A moment bootstrap for the attractive Hubbard model on the anisotropic triangular lattice at n = 6/5

Spin-½ electrons move on an infinite two-dimensional lattice. The bond vectors, in the lattice basis, are of two types:
  α (sides): (1,0), (0,1), with t = 1
  β (one diagonal): (1,1), with t = 0.7
Each site has six bonds.

  H = −Σ_bonds t T_ij + Σ_sites U d_i,

with T_ij = Σ_σ (c†_iσ c_jσ + h.c.), n_i = n_i↑ + n_i↓ and d_i = n_i↑ n_i↓. Here U = −4. There are n = 6/5 electrons per site, and e is the ground-state energy per site. Which families of operators raise the lower bound on e most?

Bounds on e are rounded outwards (lower ones down, upper ones up). Gaps and percentages come from the rounded bounds.

For any operators O_a, the matrix ⟨O_a† O_b⟩ is positive semidefinite. The expectation values (moments) of a ground state averaged over the symmetries of H obey this. So the least energy of all symmetric moments that do, and that have the given density, is a lower bound, which a sum of squares certifies. Sites are named by position, so 10 is the site at (1,0). The equation of motion
  [c↑(11), H] = −0.7 [c↑(00) + c↑(22)] − [c↑(01) + c↑(10) + c↑(12) + c↑(21)] − 4 n↓(11) c↑(11)
suggests which O to try.

Positive density matrices on single bonds, kept throughout, give e ≥ −5.9935. At that optimum the amplitudes g = ⟨c†_i↑ c_j↑⟩ around a site have Σg² = 6 × 0.3933² ≈ 0.928, above Pauli's limit ⟨n↑⟩(1 − ⟨n↑⟩) = 0.600 × 0.400 ≈ 0.240. Operators are taken from windows: those of radius 0 and 1, counted in bonds, around the sites 00 01 02 11 12 hold 5 and 16 sites. Taking as O every c_i and c†_i in the largest window gives −4.0440. That optimum has Σg² = 4 × 0.174² + 2 × 0.119² ≈ 0.149. The site is empty, spin up, spin down or doubly occupied with probabilities 0.380, 0.020, 0.020 and 0.580, for which Cauchy–Schwarz allows 0.020(√0.380 + √0.580)² ≈ 0.038, so no state has these moments. Adding b_iσ = (2n_i,−σ − 1)c_iσ gives −3.4816.

Upper bounds come from trial states. Uncorrelated sites, filled at random so as to minimize just the on-site terms, have energy −2.4. A BCS state (on-site pair amplitudes up to 0.34) gives e ≤ −3.2264. Separate strips holding 5/6 of the bonds, in matrix-product states of bond dimension 50, give e ≤ −3.1100. A gap is the distance from a lower bound to −3.2264, relative to the energy −2.4 + 3.2264 = 0.8264 gained over the uncorrelated sites.

Each round now tries every remaining family and keeps the best. One-site operators fill the window of radius 1, and the others that of radius 0, which has 7 bonds. Here a pair i, j is a bond; a triple i, j, k is any three connected sites; l is two bonds from i; ñ_i = n_i − 1; S is the spin. Adjoints and all spin components are included. The 4-site ρ is the density matrix of the sites 00 01 10 11. A ground state also has ⟨[H, O]⟩ = 0, which is tried for number-conserving O of low degree whose equation needs no new moments. Trials above a size limit were skipped. Each entry is the rise of the rounded lower bound, in percent of the distance 0.2552 from −3.4816 to the upper bound, and 0 stands for anything under 0.05.
family | new moments at first | round 1 | round 2 | round 3 | round 4 | round 5 | round 6
{n_i, n_i², S_i, c†_i c_j} | 155 | 0 | 0 | 0 | 0 | 0 | 0
{c_i c_i, c_i c_j} | 58 | 0 | 0 | 0 | 0 | 0 | 0
ñ_i c_j | 113 | 5.9 | kept | kept | kept | kept | kept
S_i c_j | 131 | 3.9 | 2.4 | 3.2 | kept | kept | kept
c†_i c_j c_j | 117 | 1.4 | 6.0 | kept | kept | kept | kept
S_i b_j | 131 | 0.8 | 2.4 | 0.6 | 1.1 | not tried | not tried
c†_i c_j c_k | 795 | 0 | 2.5 | 2.5 | 2.8 | kept | kept
ñ_i ñ_j c_k | 563 | 0 | 0.2 | 0.3 | 0.2 | not tried | not tried
ñ_i c_l | 99 | 0 | 0.1 | 0.2 | 0.2 | 0.2 | 0.2
S_i c_l | 103 | 0 | 0 | 0.1 | 0.3 | 0.3 | 0.3
4-site ρ | 283 | 0 | 0 | 0.4 | 0.4 | 0.1 | 0.1
⟨[H, O]⟩ = 0 | 0 | no equations | no equations | no equations | 0.4 | 0.9 | kept
Once ñ_i c_j is in, the gain from c†_i c_j c_j grows from 1.4% to 6.0%. Once ñ_i c_j is in, the gain from c†_i c_j c_k grows from 0% to 2.5%. Most of what S_i b_j offered in round 2 is also supplied by c†_i c_j c_j.

In the ladder each row adds to those above it. The last columns are some uncertified means at one optimum. Sums and limits use their unrounded values.
added | moments | largest matrix | seconds for this solve alone | lower bound | gap | d_i | T_ij on α | T_ij on β | S_i·S_j on α | S_i·S_j on β | Σg² | its Cauchy–Schwarz limit
bonds only | 18 | 4 | <0.1 | −5.9935 | 335% | 0.436 | 1.573 | 1.573 | −0.245 | −0.245 | 0.928 | 0.215
c_i | 33 | 16 | <0.1 | −4.0440 | 99% | 0.580 | 0.695 | 0.476 | −0.030 | −0.019 | 0.149 | 0.038
b_i | 63 | 32 | <0.1 | −3.4816 | 31% | 0.492 | 0.653 | 0.295 | −0.053 | −0.025 | 0.117 | 0.166
ñ_i c_j | 176 | 46 | <0.1 | −3.4665 | 29% | 0.487 | 0.659 | 0.285 | −0.065 | −0.027 | 0.119 | 0.172
c†_i c_j c_j | 325 | 60 | 0.1 | −3.4512 | 27% | 0.481 | 0.661 | 0.295 | −0.055 | −0.029 | 0.120 | 0.178
S_i c_j | 521 | 74 | 0.3 | −3.4430 | 26% | 0.480 | 0.658 | 0.295 | −0.031 | −0.012 | 0.119 | 0.179
c†_i c_j c_k | 1203 | 122 | 3 | −3.4358 | 25% | 0.479 | 0.657 | 0.295 | −0.033 | −0.012 | 0.119 | 0.180
⟨[H, O]⟩ = 0 | 1203 | 122 | 3 | −3.4336 | 25% | 0.474 | 0.665 | 0.295 | −0.034 | −0.013 | 0.121 | 0.185
S_i c_l | 1286 | 128 | 3 | −3.4328 | 25% | 0.474 | 0.665 | 0.295 | −0.034 | −0.013 | 0.121 | 0.185
A spin with six neighbours has Σ_j S_i·S_j ≥ −2. In the row 'c_i', a site holds a spin with probability 0.040, which allows −0.080, yet the sum is −0.157. The later rows respect this to 0.01.

From the bound −3.4328 after round 6, leaving out c_i costs 0.2454; b_i costs 0.0778; c†_i c_j c_j costs 0.0117; ñ_i c_j costs 0.0107; S_i c_j costs 0.0094; c†_i c_j c_k costs 0.0087; ⟨[H, O]⟩ = 0 costs 0.0022; S_i c_l costs 0.0008.

The gap 0.2064 of the best bound splits among the terms of H by the difference of their uncertified means:
term | coefficient per site | mean in the bound | in the best trial state | part of the gap
d_i | −4 | 0.4741 | 0.4780 | −0.016
T_ij on α bonds | −2 | 0.6647 | 0.5547 | 0.220
T_ij on β bonds | −0.7 | 0.2954 | 0.2928 | 0.002

Result: −3.4328 ≤ e ≤ −3.2264, a gap of 25%.